Two-dimensional He⁺ in a harmonic wire, odd in x and z: a short moment bootstrap, with its complete proof

An electron moves in the xz plane at distance r from a charge 2 fixed at the origin, and at distance ρ from the z axis. A harmonic trap centred on the origin has frequency 0 along z and 0.2 across. E is the lowest level that is odd in x and z. In atomic units
  H = −∇²/2 + V, with V = ρ²/50 − 2/r.
A large variational calculation gives a computed E, which guides the searches but is not used in the proofs. The task is to bound E from both sides without a basis set, by a proof that can be checked by hand.

The configurations are 0 ≤ ρ ≤ r. The lowest state is unique and has no nodes beyond those that its symmetry forces, so it is χ times a function of r and ρ², where χ = xz. As ∇²χ = 0, ∇²(χf) = χΔf, where Δf = ∇²f + 2∇χ·∇f/χ. Then, off the axis,
  |∇r|² = 1, |∇ρ|² = 1, ∇r·∇ρ = ρ/r, Δr = 5/r, Δρ = 2/ρ.

Let ψ be the lowest state, ⟨X⟩ the mean of X with weight |ψ|², and g = ∇ ln(ψ/χ). For any function f, ⟨f(H − E)⟩ = 0, which after integrating by parts reads
  ⟨f|g|²/2 + f(V − E) − Δf/4⟩ = 0.
For any vector field Y, integrating by parts gives
  ⟨Y·g + div Y/2⟩ = 0,
where div includes the weight |χ|², so that div(h∇v) = ∇h·∇v + hΔv. Here Y and ∇f must stay bounded near the charges, have no jumps, and grow at most like a power, so that no boundary term is left. The bootstrap keeps a few of these identities, forgets that they come from a wave function, and allows any probability distribution of the configuration and of g that satisfies them. The bound is the lowest energy of any allowed distribution. An identity that this distribution already satisfies can't improve it alone. One that it violates may not either, if other distributions tie with it. To prove a bound, add the identities with multipliers, so that f and Y become sums, and κ multiplies the virial theorem, ⟨|g|²/2 − V′/2⟩ = 0, where V′ is the derivative of V with respect to a dilation, which multiplies each term by its degree in length. Completing the square in g gives
  ⟨f(V − E) − κV′/2 − Δf/4 + div Y/2 − |Y|²/(2(f + κ))⟩ ≤ 0, provided that f ≥ 0 and f + κ ≥ 0.
So if the function in these brackets is nowhere negative with E₀ in place of E, then (E − E₀)⟨f⟩ ≥ 0, and E ≥ E₀. “Proved” means that this was verified rigorously for all configurations by Bernstein subdivision. Proved bounds are rounded outwards, the window comes from the printed bounds, and its percentage is rounded up. Limits are for ε → 0⁺, and a vanishing probability can still add to a mean that is large there. The distributions are rounded, so they meet even the kept identities only to within about 3% of their terms.

Each round scans a list of 11 simple identities for single additions, taking each f with its matching Y. It also looks for groups, by adding all the identities up to some degree and, if they gain, dropping the least useful in turn. It sets aside additions that gain too little, are numerically doubtful, or would bring more than 6 new identities or 11 in all. Of the rest it keeps the one with the largest estimate of ln(old gap/new gap)/(n + 1), even if another has a better bound. Here n is the number of identities added, and the gap is to the computed E. Any other additions shown are picked afterwards, and only if their bounds are worse and don't nearly tie. The tests on the distributions also come afterwards, and play no part in the choice.

Start with (1) and (2):
  (1) f = 1: ⟨|g|²⟩/2 + ⟨ρ²⟩/50 − 2⟨1/r⟩ − E = 0.
  (2) Y = ∇r: ⟨∇r·g⟩ + 5⟨1/r⟩/2 = 0.
With f = 1 and Y = 0.8∇r, E ≥ −0.32 is proved.
The allowed distribution with the lowest energy is about this one (computed), which no wave function has:
  probability 0.64 at r = 2, ρ = 0 (along the axis), with g = −0.8∇r
  probability 0.36 at r = 1/ε, ρ = 0 (far away, along the axis), with g = −0.8∇r

Round 1. Some of the candidate identities, tested on this distribution with E = −0.32:
  (3) f = r: ⟨r|g|²⟩/2 − 5⟨1/r⟩/4 − 2 + ⟨rρ²⟩/50 − E⟨r⟩ = 0.
    Here the left side tends to +∞.
  (4) Y = r∇r: ⟨r∇r·g⟩ + 3 = 0.
    Here the left side tends to −∞.
  (5) Y = ρ∇ρ: ⟨ρ∇ρ·g⟩ + 3/2 = 0.
    Here the left side is 0 + 1.50 ≈ 1.50.
  (6) The virial theorem, from ⟨[H, G]⟩ = 0 for the generator G of dilations: ⟨|g|²⟩/2 − ⟨1/r⟩ − ⟨ρ²⟩/50 = 0.
    Here the left side is 0.320 − 0.320 + 0 ≈ 0.000.
Adding identities to those kept so far would give (computed):
  (3) and (4): no gain (meaning under about 1% of what is left to gain)
  (5): E ≥ −0.246
  (6): no gain
Keep (5). With f = 1 and Y = 0.83∇r + 0.066ρ∇ρ, E ≥ −0.247 is proved.
The allowed distribution with the lowest energy is about this one (computed), which no wave function has:
  probability 0.76 at r = 2.04, ρ = 2.04 (perpendicular to the axis), with g = −0.83∇r − 0.13∇ρ
  probability 0.24 at r = 1/ε, ρ = 0 (far away, along the axis), with g = −0.83∇r

Round 2. Some of the candidate identities, tested on this distribution with E = −0.247:
  (6) as above.
    Here the left side is 0.433 − 0.373 − 0.063 ≈ −0.003.
  (3) as above.
    Here the left side tends to +∞.
  (4) as above.
    Here the left side tends to −∞.
  (7) f = ρ²: ⟨ρ²|g|²⟩/2 − 3/2 − 2⟨ρ²/r⟩ + ⟨ρ⁴⟩/50 − E⟨ρ²⟩ = 0.
    Here the left side is 1.46 − 1.50 − 3.10 + 0.26 + 0.78 ≈ −2.10.
  (8) Y = ρ²∇r: ⟨ρ²∇r·g⟩ + 7⟨ρ²/r⟩/2 = 0.
    Here the left side is −3.04 + 5.43 ≈ 2.39.
Adding identities to those kept so far would give (computed):
  (6): no gain
  (3) and (4): E ≥ −0.243
  (7) and (8): E ≥ −0.213
Keep (7) and (8). Leaving one of them out would give, for example (computed):
  (7) alone: no gain
With none left out, the optimum is near f = 1 + 0.0175ρ² and Y = (0.8 + 0.0319ρ²)∇r + 0.0889ρ∇ρ.
The search goes on, and adds identities in two more rounds. A short proof is then sought for each round in turn, from the last back, and this is the latest round that gives one. The best bound proved along the way, by Bernstein subdivision, is E ≥ −0.20826, with f = 1 + 0.0712r + 0.0018r² + 0.000822ρ², Y = (0.86376 + 0.087r + 0.001r² + 0.0017ρ²)∇r + (0.01837ρ + 0.022rρ)∇ρ and κ = 0.07.

No short proof is found for E₀ = −0.2134, so settle for E₀ = −0.215. Try larger and larger scales for the multipliers, rounding them to whole numbers one at a time and optimizing the rest again. The shortest proof found has f = 70 + ρ² and Y = (56 + 2ρ²)∇r + 6ρ∇ρ. Then
  Δf = 6
  div Y = 280/r + 18 + 14ρ²/r
  |Y|² = (56 + 2ρ²)² + 12ρ²(56 + 2ρ²)/r + 36ρ²
  U = f(V − E₀) − Δf/4 + div Y/2 = 22.55 + 5ρ²/r + 1.615ρ² + 0.02ρ⁴
No term of f is negative, so it remains to show that 2fU ≥ |Y|². Multiply by D = 100r, which is positive:
  2DU = 4510r + 1000ρ² + 323rρ² + 4rρ⁴
  D|Y|² = 313600r + 67200ρ² + 26000rρ² + 2400ρ⁴ + 400rρ⁴
  N = D(2fU − |Y|²) = 2100r + 2800ρ² + 1120rρ² − 1400ρ⁴ + 203rρ⁴ + 4rρ⁶
Put r = ρ + v, with ρ ≥ 0 and v ≥ 0. Then
  N = 2100ρ + 2100v + 2800ρ² + 1120ρ³ + 1120ρ²v − 1400ρ⁴ + 203ρ⁵ + 203ρ⁴v + 4ρ⁷ + 4ρ⁶v
Rounding each coefficient down gives N ≥ 4Q, where
  Q = 525ρ + 525v + 700ρ² + 275ρ³ + 275ρ²v − 350ρ⁴ + 50ρ⁵ + 50ρ⁴v + ρ⁷ + ρ⁶v
    = ρQ₁ + v(525 + 275ρ² + 50ρ⁴ + ρ⁶)
  Q₁ = 525 + 700ρ + 275ρ² − 350ρ³ + 50ρ⁴ + ρ⁶
    Its terms come closest to cancelling near ρ = 3.2, so try simple squares, including some that are small there, and choose among them by linear programming:
    = ρ²(3 − ρ)²(75 + 2ρ²)/2 + 3ρ(21 − 2ρ²)²/2 + 7(10 − ρ²)²/2 + 175 + 77ρ/2 + 15ρ²/2 + ρ³
In the final forms, every term is a product of squares and of factors that are nonnegative in the allowed ranges, so N ≥ 0 everywhere, and E ≥ −0.215.

For an upper bound, try ψ = χP exp(−S), with S = αr and P a polynomial. With the parameters optimized (computed), a constant polynomial gives −0.19503. Add up to three more terms, one at a time, for as long as each closes at least 5% of the gap to the computed E and leaves the working short.
For the first of them, eight candidates are tried. The best, and a few of those that do clearly worse, would give:
  ρ²: −0.20561
  r: −0.19963
  ρ⁴: −0.19999
Keep ρ².
The other seven are tried for the next term, and are listed in the same way:
  rρ²: −0.20647
  r⁴: −0.20587
  r³: −0.20575
  r² − ρ²: −0.20573
  ρ⁴: −0.20732
Keep ρ⁴.
The other six are tried for the next term, and are listed in the same way:
  r³: −0.20742
  r⁴: −0.20740
  r: −0.20732
  rρ²: −0.20737
Keep r³.

Take S = 13r/15 and P = 3624 − 112ρ² + ρ⁴ − r³. By the variational principle E ≤ ⟨WP² + |∇P|²/2⟩/⟨P²⟩, where ⟨X⟩ is now the mean of X with weight |χ|² exp(−2S). Here
  W = V + ΔS/2 − |∇S|²/2 = 1/(6r) − 169/450 + ρ²/50
  P² = 13133376 − 811776ρ² − 7248r³ + 19792ρ⁴ + 224r³ρ² + r⁶ − 224ρ⁶ − 2r³ρ⁴ + ρ⁸
  |∇P|²/2 = 25088ρ² + 672rρ² + 9r⁴/2 − 896ρ⁴ − 12rρ⁴ + 8ρ⁶
Averaged over directions with weight |χ|², ρ² → r²/2, ρ⁴ → 5r⁴/16, ρ⁶ → 7r⁶/32, ρ⁸ → 21r⁸/128 and ρ¹⁰ → 33r¹⁰/256. The radial integral has the weight r⁵, with r from 0 to ∞. Every integrand is then a polynomial times an exponential, and ∫rⁿ exp(−kr) = n!/kⁿ⁺¹.
With the exact means, ⟨P²⟩ ≈ 8742870 and ⟨WP² + |∇P|²/2⟩ ≈ −1813210, which proves E ≤ −0.20739.

Together, −0.215 ≤ E ≤ −0.20739, a window of 0.00761. The continuum for this symmetry starts at 0.3, so the state is bound, and the window is at most 1.5% of its binding energy.